The fourth gap of the optical superlattice −2 cos 2x + 2.5 cos 4x − 3 cos 6x

An atom on the infinite line has H = −d²/dx² + V with V = −2 cos 2x + 2.5 cos 4x − 3 cos 6x, of period π, in recoil units. Bound the gap between bands 4 and 5.

Bounds are rounded outwards (lower ones down, upper ones up). Percentages, and bounds on the gap for this V, come from the printed numbers.

V is even, so by Floquet theory gap n lies between the levels aₙ and bₙ that grow out of cos nx and sin nx. Here they are a₄ and b₄, of period π. Subdividing the period proves V ≥ v = −3.84, against −7.5 from the amplitudes alone.

a₄ is the third level among 1, cos 2x, cos 4x, …, where
V × 1 = −2 cos 2x + 2.5 cos 4x − 3 cos 6x
V cos 2x = −1 + 1.25 cos 2x − 2.5 cos 4x + 1.25 cos 6x − 1.5 cos 8x
V cos 4x = 1.25 − 2.5 cos 2x − cos 6x + 1.25 cos 8x − 1.5 cos 10x
V cos 6x = −1.5 + 1.25 cos 2x − cos 4x − cos 8x + 1.25 cos 10x − 1.5 cos 12x
Twice the mean of f(H − E)g, for f and g up to cos 6x, is the matrix

  [−2E, −2, 2.5, −3]
  [−2, 5.25 − E, −2.5, 1.25]
  [2.5, −2.5, 16 − E, −1]
  [−3, 1.25, −1, 36 − E]

At E = 16.685 its pivots in Gaussian elimination (exact in sign) are −33.4, −11.3, 0.123 and −0.0344. As three are negative, min–max gives a₄ < 16.685. On the omitted waves H − E ≥ q² + v − E, where q ≥ 8 is the wave number. So the Schur complement is at least the matrix minus Σ uuᵀ/(q² + v − E), with u each wave's column of couplings. For the lower bound take E = 16.612:

omitted | u | denominator
cos 8x | (0, −1.5, 1.25, −1) | 64 − 3.84 − 16.612 = 43.548
cos 10x | (0, 0, −1.5, 1.25) | 100 − 3.84 − 16.612 = 79.548
cos 12x | (0, 0, 0, −1.5) | 144 − 3.84 − 16.612 = 123.548

The entries that change are
(2, 2): −11.362 − 2.25/43.548 ≈ −11.413667
(2, 3): −2.5 + 1.875/43.548 ≈ −2.456944
(2, 4): 1.25 − 1.5/43.548 ≈ 1.215555
(3, 3): −0.612 − 1.5625/43.548 − 2.25/79.548 ≈ −0.676165
(3, 4): −1 + 1.25/43.548 + 1.875/79.548 ≈ −0.947725
(4, 4): 19.388 − 1/43.548 − 1.5625/79.548 − 2.25/123.548 ≈ 19.327183

The pivots become −33.2, −11.3, 0.114 and 0.138. As only two are negative, a₄ ≥ 16.612.

b₄ is the second level among sin 2x, sin 4x, sin 6x, …, where
V sin 2x = −1.25 sin 2x + 0.5 sin 4x + 1.25 sin 6x − 1.5 sin 8x
V sin 4x = 0.5 sin 2x − sin 6x + 1.25 sin 8x − 1.5 sin 10x
V sin 6x = 1.25 sin 2x − sin 4x − sin 8x + 1.25 sin 10x − 1.5 sin 12x
V sin 8x = −1.5 sin 2x + 1.25 sin 4x − sin 6x − sin 10x + 1.25 sin 12x − 1.5 sin 14x
Up to sin 8x the matrix is

  [2.75 − E, 0.5, 1.25, −1.5]
  [0.5, 16 − E, −1, 1.25]
  [1.25, −1, 36 − E, −1]
  [−1.5, 1.25, −1, 64 − E]

At E = 15.948 its pivots are −13.2, 0.0709, 7.38 and −1.86. As two are negative, b₄ < 15.948. For the lower bound take E = 15.921:

omitted | u | denominator
sin 10x | (0, −1.5, 1.25, −1) | 100 − 3.84 − 15.921 = 80.239
sin 12x | (0, 0, −1.5, 1.25) | 144 − 3.84 − 15.921 = 124.239
sin 14x | (0, 0, 0, −1.5) | 196 − 3.84 − 15.921 = 176.239

The entries that change are
(2, 2): 0.079 − 2.25/80.239 ≈ 0.05096
(2, 3): −1 + 1.875/80.239 ≈ −0.97663
(2, 4): 1.25 − 1.5/80.239 ≈ 1.23131
(3, 3): 20.079 − 1.5625/80.239 − 2.25/124.239 ≈ 20.04142
(3, 4): −1 + 1.25/80.239 + 1.875/124.239 ≈ −0.96933
(4, 4): 48.079 − 1/80.239 − 1.5625/124.239 − 2.25/176.239 ≈ 48.04119

The pivots become −13.2, 0.0699, 7.82 and 1.63. As only one is negative, b₄ ≥ 15.921.

So 0.664 ≤ a₄ − b₄ ≤ 0.764. With other numbers of waves in each sector:

waves | b₄ | a₄ | uncertainty/gap | time
3 | [15.918, 15.974] | [16.57, 16.80] | 41% | 7 ms
4 | [15.921, 15.948] | [16.612, 16.685] | 14% | 3 ms
5 | [15.92301, 15.92314] | [16.617, 16.640] | 3.3% | 2 ms
6 | [15.923017, 15.923038] | [16.61860, 16.61885] | 0.039% | 5 ms
7 | [15.9230177, 15.9230203] | [16.618610, 16.618637] | 0.0043% | 2 ms
8 | [15.92301783, 15.92301785] | [16.6186112, 16.6186134] | 0.00032% | 2 ms

The gap therefore lies in [0.69559335, 0.69559557]. Against a₄ ≈ 16.61861, the upper bound from four waves, 16.68480, is 0.06619 too high and the lower one, 16.61274, is 0.00587 too low. Using the smallest denominator throughout would leave it 0.02524 too low. Aronszajn's projection of V − v on the same waves leaves it 0.00341 too low.

Perturbatively, a₄ − b₄ is about twice the amplitude for scattering from wave number −4 to 4. Keeping only forward steps:
−4 → −2 → 0 → 2 → 4: (−1)×(−1)×(−1)×(−1)/(12×16×12) ≈ 0.000434
−4 → −2 → 0 → 4: (−1)×(−1)×1.25/(12×16) ≈ 0.00651
−4 → −2 → 2 → 4: (−1)×1.25×(−1)/(12×12) ≈ 0.00868
−4 → −2 → 4: (−1)×(−1.5)/12 ≈ 0.125
−4 → 0 → 2 → 4: 1.25×(−1)×(−1)/(16×12) ≈ 0.00651
−4 → 0 → 4: 1.25×1.25/16 ≈ 0.0977
−4 → 2 → 4: (−1.5)×(−1)/12 ≈ 0.125
Twice their sum is about 0.740, which is 1.06 times the true value.

Changing one amplitude:

amplitude of cos 6x | a₄ − b₄
3 | [−0.220, −0.219]
0 | [0.234, 0.235]
−1.5 | [0.470, 0.471]
−3 | [0.695, 0.696]
−6 | [1.08, 1.09]
−9 | [1.36, 1.37]

The change of sign proves that gap 4 closes for some amplitude between 0 and 3.